Bound states of a network with six attractive vertices and one lead

The wires are AB, AD, BC, BK, DE, FH, FJ, HI, IK, IL of length 1; AG, DG, EF, EH, HJ of length 2. A half-infinite lead starts at K. A continuous ψ has the energy ∫ψ′² + Σαψ(vertex)², with α = −1 at K; α = −1/2 at B, C, G, H and J; α = 0 at A, D and L; α = 1 at E, F and I. Count the levels λ = −κ² below the continuum, and bound them.

Bounds on λ and κ are rounded outwards (lower ones down, upper ones up), and for the supersolution κ coth κℓ is rounded down and κ/sinh κℓ up. Percentages and factors come from the printed bounds, and are rounded up.

For given vertex values, named after the vertices, the least energy is approached with ψ linear on the wires and nearly constant on the leads:

5A²/2 + 5B²/2 + C²/2 + 5D²/2 + 3E² + 7F²/2 + G²/2 + 5H²/2 + 4I² + J² + K² + L² − 2AB − 2AD − AG − 2BC − 2BK − 2DE − DG − EF − EH − 2FH − 2FJ − 2HI − HJ − 2IK − 2IL
= (1/2)(C − 2B)² + (L − I)² + (1/2)(B − 2A − 2K)² + (1/2)(G − A − D)² + 2(D − 3A/4 − E/2)² − (9/8)(A + 2E/3 + 16K/9)² + 3(I − H/3 − K/3)² + (J − F − H/2)² + (5/2)(F − E/5 − 3H/5)² + (29/10)(E − 8H/29 + 40K/87)² + (277/348)(H + 12K/277)² + (1336/831)K².

With one negative square, there is exactly one negative level.

Cutting every wire at its midpoint lowers all levels, and forcing ψ = 0 at a vertex's neighbours raises the lowest. Either way, each attractive vertex is left at the centre of a star, whose κ solves one equation.

vertex | cut star | pinned star
B | κ[3 tanh(κ/2)] = 1/2, κ ≤ 0.586 | unbound: Σ1/ℓ = 3 ≥ 1/2
C | κ[tanh(κ/2)] = 1/2, κ ≤ 1.044 | unbound: Σ1/ℓ = 1 ≥ 1/2
G | κ[2 tanh(κ)] = 1/2, κ ≤ 0.522 | unbound: Σ1/ℓ = 1 ≥ 1/2
H | κ[2 tanh(κ/2) + 2 tanh(κ)] = 1/2, κ ≤ 0.417 | unbound: Σ1/ℓ = 3 ≥ 1/2
J | κ[tanh(κ/2) + tanh(κ)] = 1/2, κ ≤ 0.602 | unbound: Σ1/ℓ = 3/2 ≥ 1/2
K | κ[1 + 2 tanh(κ/2)] = 1, κ ≤ 0.624 | unbound: Σ1/ℓ = 2 ≥ 1

So λ₁ ≥ −1.09. No pinned star binds, though the network does.

For given vertex values, the least energy plus κ²∫ψ² is a quadratic form. Its matrix Q has the diagonal α + κ×(leads) + Σκ coth κℓ and the off-diagonals −κ/sinh κℓ. At κ = 0.51, (κ coth κℓ, κ/sinh κℓ) is (1.085, 0.958) for ℓ = 1; (0.662, 0.423) for ℓ = 2. Rounded down and applied to (31, 61, 100, 17, 7, 5, 25, 9, 16, 7, 44, 15), Q gives

A: 2.832×31 − 0.958×(61 + 17) − 0.423×25 = 2.493
B: 2.755×61 − 0.958×(31 + 100 + 44) = 0.405
C: 0.585×100 − 0.958×61 = 0.062
D: 2.832×17 − 0.958×(31 + 7) − 0.423×25 = 1.165
E: 3.409×7 − 0.958×17 − 0.423×(5 + 9) = 1.655
F: 3.832×5 − 0.423×7 − 0.958×(9 + 7) = 0.871
G: 0.824×25 − 0.423×(31 + 17) = 0.296
H: 2.994×9 − 0.423×(7 + 7) − 0.958×(5 + 16) = 0.906
I: 4.255×16 − 0.958×(9 + 44 + 15) = 2.936
J: 1.247×7 − 0.958×5 − 0.423×9 = 0.132
K: 1.680×44 − 0.958×(61 + 16) = 0.154
L: 1.085×15 − 0.958×16 = 0.947

Such a positive vector with no negative row (a supersolution) makes Q positive semidefinite, so λ₁ ≥ −0.2601. In general Q has one negative pivot for each level below −κ². Take the pivots from A to L.

At κ = 0.498 they are 2.82, 2.42, 0.200, 2.36, 3.00, 3.76, 0.532, 2.63, 3.89, 0.796, 0.081, 0.080, and at 0.497 the negative one is L's −0.014, so −0.24801 ≤ λ₁ ≤ −0.24700.

Against that upper bound, κ² of the deepest cut star overstates the binding energy by at most a factor of 4.5, and the supersolution, with κ set just above the numerical ground state's, overstates it by at most 5.4%.

With R the inverse of the zero-energy form's matrix, changing one α by −1/Rᵥᵥ makes that form singular, and a level passes through zero.

vertex | α | Rᵥᵥ | the count becomes
A | 0 | 320/501 | 2 for α < −501/320 ≈ −1.57
B | −1/2 | −0.2385 | 0 for α ≥ about 3.69
C | −1/2 | 524/501 | 2 for α < −763/524 ≈ −1.46
D | 0 | 554/501 | 2 for α < −501/554 ≈ −0.904
E | 1 | 290/501 | 2 for α < −211/290 ≈ −0.728
F | 1 | 482/501 | 2 for α < −19/482 ≈ −0.0394
G | −1/2 | 808/167 | 2 for α < −571/808 ≈ −0.707
H | −1/2 | 210/167 | 2 for α < −136/105 ≈ −1.30
I | 1 | 0.5362 | 2 for α < about −0.865
J | −1/2 | 3.103 | 2 for α < about −0.822
K | −1 | 0.6220 | 2 for α < about −2.61
L | 0 | 1.536 | 2 for α < about −0.651